Onsager's bound for 77 line charges in a round harmonic trap

77 classical line charges (or point vortices) move in a plane: 50 of kind A (charge q = 1, stiffness s = 1), 15 of kind B (charge q = 1, stiffness s = 2) and 12 of kind C (charge q = 1, stiffness s = 4). A pair at distance r has the energy −qq′ ln r, and the trap gives each particle qsρ²/2, where ρ is its distance from the centre. Enclose the lowest energy E₀.

Bounds are rounded outwards (lower ones down, upper ones up). Percentage gaps come from the printed bounds, and shares of the gap are rounded so that they add up.

Onsager's idea is to smear each charge over a disc of radius a. By Newton's theorem that can only lower the repulsions, and it adds the self-energy q²(1/8 − ½ ln a). The result is a charged fluid, whose energy is convex in its density, so it can't lie below the fluid's equilibrium.

The fluid. A layer that encloses the charge y balances at ρ² = y/s, and adds (y/2)(1 − ln(y/s)) per unit charge, whose integral is y²(3/8 − ¼ ln(y/s)). Stiffer kinds lie inside, with empty gaps between them.
kind | y | ρ | energy
C | 0 to 12 | 0 to 1.732 | 14.4500
B | 12 to 27 | 2.449 to 3.674 | −190.4619
A | 27 to 77 | 5.196 to 8.775 | −3887.9393
The total is −4063.9512.

Smearing also raises a particle's trap energy by (1/4)qsa². The two costs are least at a² = q/s, when the disc has the fluid's density, and then total q²(3/8 − ½ ln a). The table uses the unrounded a.
kind | a | cost each | cost in all
A | 1 | 0.375 | 18.7500
B | 0.7071 | 0.548287 | 8.2243
C | 0.5 | 0.721574 | 8.6589
Subtracting 35.6332 gives E₀ ≥ −4099.585.

The best of 300 numerical descents gives −4099.585 ≤ E₀ ≤ −4099.189. Its particles lie at these ρ:
kind | fluid | crystal | 2a | median distance to the nearest particle of any kind
A | 5.20–8.77 | 22 at 6.11–6.13, 28 at 7.90–7.91 | 2.00 | 1.76
B | 2.45–3.67 | 15 at 3.08–3.09 | 1.41 | 1.28
C | 0.00–1.73 | 3 at 0.51, 9 at 1.27–1.35 | 1.00 | 0.88

Overlapping discs account for 13.4% of the gap (uncertified, from unrounded values): 76 AA pairs within 2.00, the closest at 1.74 (9.9%); 15 BB pairs within 1.41, the closest at 1.27 (1.1%) and 18 CC pairs within 1.00, the closest at 0.88 (2.4%). The rest is the smeared crystal's energy above the fluid's. Relative to Σq² = 77, the gap is 0.51%. Other shapes, each at its best size, do no better:
smearing | lower bound | gap
hollow rings | −4103.31 | 5.4%
Gaussian clouds | −4101.08 | 2.5%
discs of one radius, 0.776 | −4102.61 | 4.4%